Weighted clusters for the spin-1/2 XY model on the Shastry–Sutherland lattice, J = (1, 1), Δ = 0

Spins 1/2 sit on the infinite Shastry–Sutherland lattice (a square lattice with orthogonal diagonal dimers, equivalent to the tiling 3².4.3.4). Its 2D cell has four sites (A1 to A4), and A2(−1,0) is A2 shifted by (−1,0) cells. Each cell's ten bonds form two symmetry classes:
class 1, J₁ = 1: A1–A2, A1–A2(−1,0), A1–A3, A1–A3(0,1), A2–A4, A2–A4(0,1), A3–A4, A3–A4(−1,0) (making a connected net)
class 2, J₂ = 1: A1–A4(−1,1), A2–A3 (making dimers)
H = Σ J (SˣᵢSˣⱼ + SʸᵢSʸⱼ + Δ SᶻᵢSᶻⱼ) counts each bond once, with Δ = 0 and ħ = 1. Bound the ground-state energy per site, e.

Bounds are rounded outwards (lower ones down, upper ones up). Unless stated otherwise, gaps and percentages come from the printed numbers.

Let t₁, t₂ be the means of ⟨SˣSˣ + SʸSʸ⟩ over each class and z₁, z₂ those of ⟨SᶻSᶻ⟩ over each class. Then e = 2t₁ + 0.5 t₂. One bond splits by its total Sᶻ, with levels −0.5, 0.5, 0. Term by term, e ≥ −(5/2) × 0.5 = −1.2500.

Any state bounds e from above. These repeat a unit along the given cell vectors, perhaps with commuting or disjoint gates on top, so that interval arithmetic can evaluate them on the infinite lattice.
optimized unit | repeated by | e ≤
four unentangled spins | (1,0) (0,1) | −0.375 + 10⁻⁶
four spins with 10 commuting gates exp(−iθSᶻSᶻ), one a bond, in local axes | (1,0) (0,1) | −0.4285
one 16-site cluster | (2,0) (0,2) | −0.4232
one 16-site cluster joined by three 4-site gates | (2,0) (0,2) | −0.4370

For Anderson's cluster bound, spread one cell's total couplings, 8 for t₁, 2 for t₂, 0 for z₁ and 0 for z₂, over the matching terms in a cluster, to make an operator W. Averaged over its symmetry copies, ⟨W⟩ = 4e in the ground state, so e ≥ λ/4 for its lowest eigenvalue λ. The weights can be tuned, and other terms added with weights that cancel over equivalent places, since neither changes that average. These are six of 50 clusters tried with tuned weights, each the best trade-off of bound and simplicity in its size range, except V, picked as a weaker contrast:
I, A1 with four of its five neighbours: A1, A2, A3, A2(−1,0), A3(0,1)
II, a class-1 bond with five of its seven neighbours: A1, A2, A3, A4(0,1), A3(0,1), A4, A1(1,0)
III, a class-1 bond with its seven neighbours: A1, A2, A3, A4(0,1), A3(0,1), A4, A4(−1,1), A1(1,0), A2(−1,0)
IV, a class-1 square with its eight neighbours: A1, A2, A4(0,1), A3(0,1), A3, A1(1,0), A2(0,1), A4(−1,1), A4, A1(0,1), A2(−1,0), A3(1,1)
V, a class-2 bond with its six neighbours and four further sites: A1, A4(−1,1), A2(−1,0), A3(0,1), A2, A3, A2(−1,1), A3(−1,1), A4, A1(−1,1), A2(0,1), A3(−1,0)
VI, a class-2 bond with its six neighbours and six further sites: A1, A4(−1,1), A2(−1,0), A3(0,1), A2(0,1), A3(−1,0), A2, A3, A2(−1,1), A3(−1,1), A1(−1,0), A1(0,1), A4(−1,0), A4(0,1)

The table has certified lower bounds on e, with the number of free weights in brackets. The gap is from a row's best bound to the best trial state's energy, relative to that energy's magnitude, 0.4370.
cluster | sites | bonds by class | equal weights | tuned weights | added pair terms | added four-site terms | gap | seconds
I | 5 | 4+1 | −0.6036 | −0.4790 (2) | none free | none free | 9.6% | 0.1
II | 7 | 8+2 | −0.5333 | −0.4732 (16) | −0.4693 (28) | −0.4670 (142) | 6.9% | 0.8
III | 9 | 11+3 | −0.5080 | −0.4648 (24) | −0.4584 (52) | not run | 4.9% | 3
IV | 12 | 16+4 | −0.4989 | −0.4582 (6) | −0.4552 (14) | not run | 4.2% | 4
V | 12 | 12+5 | −0.6051 | −0.4701 (8) | −0.4653 (16) | not run | 6.5% | 5
VI | 14 | 20+5 | −0.4900 | −0.4564 (12) | −0.4533 (28) | not run | 3.7% | 20
On VI, tuned weights close 63% of the gap from −0.4900 and added pair terms 5.8%. The 9 sites of III beat the 12 of V by 0.0069.

Number the sites of IV from 1 to 12. Each row's terms share its weight evenly.
for | terms | equal weight | mean in a ground state of that W | tuned weight
t₁ | 1–2, 1–4, 2–3, 3–4 | 2 | −0.265 | 4.8
t₁ | 1–5, 2–6, 3–7, 4–8 | 2 | −0.272 | 2.9
t₁ | 1–11, 2–9, 3–12, 4–10 | 2 | −0.222 | 0.3
t₁ | 5–9, 6–12, 7–10, 8–11 | 2 | −0.404 | 0
t₂ | 1–8, 2–5, 3–6, 4–7 | 2 | 0.165 | 2
z₁ | 1–2, 1–4, 2–3, 3–4 | 0 | −0.065 | −1.4
z₁ | 1–5, 2–6, 3–7, 4–8 | 0 | −0.081 | −0.9
z₁ | 1–11, 2–9, 3–12, 4–10 | 0 | −0.059 | 2.2
z₁ | 5–9, 6–12, 7–10, 8–11 | 0 | −0.171 | 0.1
z₂ | 1–8, 2–5, 3–6, 4–7 | 0 | 0.026 | 0
Equal weights let t₁ be −0.404 on 5–9 but −0.222 on the equivalent 1–11. Tuning gives these two terms the weights 0 and 0.075, and both means become −0.280 in a mixture of the tuned W's lowest states. For total Sᶻ = 0, 1, 2, 3, 4, W's lowest levels are −1.8326, −1.8254, −1.8022, −1.7381, −1.5991, and no other sector goes below the least of them. With these rounded weights, interval Cholesky factorization proves W ≥ −1.8326, so e ≥ −0.4582.

That optimum still tells apart operators that the lattice makes equivalent. Added terms equalize the sets (a), (b) and (c) in turn, each the best of up to four tried, using three of the eight further free weights.
set | added terms | mean just before its turn | weight
(a) | SˣSˣ + SʸSʸ on 1–3, 2–4 | 0.229 | −0.7
(a) | SˣSˣ + SʸSʸ on 5–11, 6–9, 7–12, 8–10 | 0.264 | 0.7
(b) | SˣSˣ + SʸSʸ on 1–6, 2–7, 3–8, 4–5 | 0.218 | −0.6
(b) | SˣSˣ + SʸSʸ on 1–10, 2–11, 3–9, 4–12 | 0.230 | 0.6
(c) | Sᶻ₁Sᶻ₆, Sᶻ₂Sᶻ₇, Sᶻ₄Sᶻ₅, Sᶻ₃Sᶻ₈ | −0.007 | −0.5
(c) | Sᶻ₁Sᶻ₁₀, Sᶻ₄Sᶻ₁₂, Sᶻ₃Sᶻ₉, Sᶻ₂Sᶻ₁₁ | 0.001 | 0.5
The ten earlier weights are now 2.7, 3.4, 1.8, 0.1, 2, 1.5, −1.8, 0.2, 0.1, 0. With this rounding, W ≥ −1.8230, so e ≥ −0.4558, a gain of 0.0024. With unrounded weights, the three steps bring 69%, 14% and 17% of the gain. The table's −0.4552 comes from a separate certificate, with all 14 free weights tuned to seven decimals.

The best lower bound is the table's entry for VI with added pair terms, whose certificate isn't printed. So −0.4533 ≤ e ≤ −0.4370, which is 0.0620 to 0.0783 below the unentangled state's −0.375. Diagonalizing 16 sites with periods (2,0) (0,2) gives an uncertified −0.4514.
uncertified mean | optimum of cluster VI | best trial state | difference × coefficient in e
t₁ | −0.2758 | −0.2669 | 0.0178
t₂ | 0.1969 | 0.1935 | −0.0017
z₁ | −0.0596 | −0.0529 | 0.0000
z₂ | 0.0219 | 0.0253 | 0.0000
The last column adds up to 0.0161, which differs from cluster VI's gap of 0.0163 owing to rounding.

Retuning cluster IV, without added terms, at other values of Δ gives these bounds, beside its uncertified means:
Δ | e ≥ | t₁ | t₂ | z₁ | z₂
−0.6 | −0.4056 | −0.26 | 0.20 | −0.03 | 0.04
−0.4 | −0.4198 | −0.28 | 0.21 | −0.05 | 0.03
−0.2 | −0.4375 | −0.28 | 0.21 | −0.05 | 0.03
0.2 | −0.4824 | −0.28 | 0.19 | −0.07 | 0.02
0.4 | −0.5100 | −0.27 | 0.18 | −0.08 | 0.03
0.8 | −0.5767 | −0.25 | 0.13 | −0.10 | 0.04
Used as a trial state at another Δ, the original ground state has energy e + (2z₁ + 0.5 z₂)(Δ), which can't be below that row's bound. Since e ≤ −0.4370, Δ = 0.8 gives 2z₁ + 0.5 z₂ ≥ (−0.5767 + 0.4370)/0.8 ≥ −0.175 and Δ = −0.6 gives 2z₁ + 0.5 z₂ ≤ (−0.4056 + 0.4370)/(−0.6) ≤ −0.052.